Lower bounds from spin-reflection positivity for a 12-site piece of the triangular lattice in the attractive Hubbard model

The sites, with one orbital each, lie on a triangular grid:

   1       2       3   4
 5   6   7   8   9  10
      11  12

The 18 nearest-neighbour bonds are 3–4, 5–6–7–8–9–10, 11–12, 1–5, 1–6, 2–7, 2–8, 3–9, 3–10, 4–10, 6–11, 7–11, 7–12 and 8–12. The Hamiltonian is H = −t Σ hᵢⱼ + U Σ nᵢ↑nᵢ↓, where hᵢⱼ = Σσ (c†ᵢσ cⱼσ + h.c.) hops along a bond. Here t = 1 and U = −1, so energies are in units of t.

E(N) is the lowest energy of this finite lattice model with N electrons. We certify E(10) and its even neighbours.

Bounds are rounded outwards (lower ones down, upper ones up), unless marked ≈. Differences and percentages come from the printed numbers.

Every multiplet of 10 electrons has a state with five of each spin. Its amplitudes form a 792×792 matrix W, indexed by the up and down occupations a and b. H acts as L(W) = TW + WT + D∘W, where T is the one-body operator for five spinless fermions, ∘ multiplies entries and D(a, b) = −a·b. So D is minus a Gram matrix.

Replacing a Hermitian W by |W| can't raise that term and changes no other, so some lowest state has W₀ ⪰ 0 (Lieb). If W ≻ 0 and L(W) ⪰ eW, then E(10) tr(W₀W) = tr(W₀L(W)) ≥ e tr(W₀W). This matrix form of Barta's bound needs only 792×792 factorizations for 627,264 amplitudes. The one-electron levels are −3.389, −2.606, −1.931, −0.784, −0.148, 0.317, 1 (twice), 1.164, 1.379, 1.910 and 2.087. W = 1 has L(W) = 2T − 5, so the lowest five give e ≈ 2×(−8.858) − 5 = −22.716. The best determinant found gives −19.92286 and a converged Lanczos vector −20.07801. Errors below are measured from the latter, as shares of the correlation energy between the two, 0.15515.

The matrix exp(−βT) is a number-projected BCS state, and multiplying its entries by exp(−gD), a Gutzwiller factor, keeps it positive. With tr W² = 1 and δ = 10⁻⁷ added to the diagonal, the largest e and the Rayleigh quotient bracket E(10) (a dash is below −100):

β | g = 0 | g = 0.05 | g = 0.1 | g = 0.2 | g = 0.3
0.3 | [−21.1, −14.3] | [−21.2, −14.0] | [−21.2, −13.7] | [−21.3, −13.1] | [−21.4, −12.6]
0.5 | [−20.63, −17.2] | [−20.67, −17.0] | [−20.72, −16.8] | [−20.82, −16.3] | [−20.92, −15.7]
0.7 | [−23.3, −18.5] | [−20.44, −18.4] | [−20.47, −18.3] | [−20.56, −17.9] | [−20.66, −17.5]
1.5 | [–, −19.72] | [−44, −19.77] | [−24.3, −19.78] | [−20.23, −19.71] | [−20.33, −19.54]
3 | [–, −19.90] | [−59, −19.97] | [−46, −20.018] | [−42, −20.022] | [−39, −19.91]
10 | [–, −19.89] | [–, −19.97] | [–, −20.024] | [–, −20.037] | [–, −19.93]

The best lower bound here, at β = 1.5 and g = 0.2, errs by 98%, and the best upper bound, at β = 10 and g = 0.2, by 26%. The latter state's own lower bound is worse than that of W = 1. Lanczos vectors grown from W = 1 needn't be positive, so δ is tuned for their lower bounds.

steps | least eigenvalue of W | δ | E(10) ≥ | error | E(10) ≤ | error
4 | −0.03 | 0.1 | −21.30 | 788% | −16.697 | >1000%
8 | −0.02 | 0.1 | −20.44 | 233% | −19.599 | 309%
12 | −0.02 | 0.1 | −20.48 | 259% | −20.017 | 39%
16 | −0.01 | 0.1 | −20.88 | 517% | −20.0705 | 4.8%
24 | −4×10⁻⁴ | 0.003 | −20.24 | 104% | −20.07780 | 0.14%
32 | −5×10⁻⁵ | 0.003 | −20.36 | 182% | −20.07800 | 0.0064%

After 86 Lanczos steps, W's eigenvalues begin 0.980, 0.120, 0.077, 0.067 and 0.064, and 118 of the 792 are below 10⁻⁷. With δ = 10⁻⁷ it proves −20.07803 ≤ E(10) ≤ −20.07801, in 5.2 s. Other sectors go the same way.

N | size of W | free electrons | E(N) ≥ | E(N) ≤ | E(N) − E(N − 2)
4 | 66 | −11.990 | −12.4631 | −12.4630 | –
6 | 220 | −15.852 | −16.7436 | −16.7434 | [−4.2806, −4.2803]
8 | 495 | −17.420 | −18.9354 | −18.9353 | [−2.1920, −2.1917]
10 | 792 | −17.716 | −20.0781 | −20.0780 | [−1.1428, −1.1426]
12 | 924 | −17.082 | −20.4616 | −20.4615 | [−0.3836, −0.3834]
14 | 792 | −15.082 | −19.7905 | −19.7904 | [0.6710, 0.6712]

So at N = 10 the next pair costs 0.7590 to 0.7594 more than the last, against 0.930 for free electrons.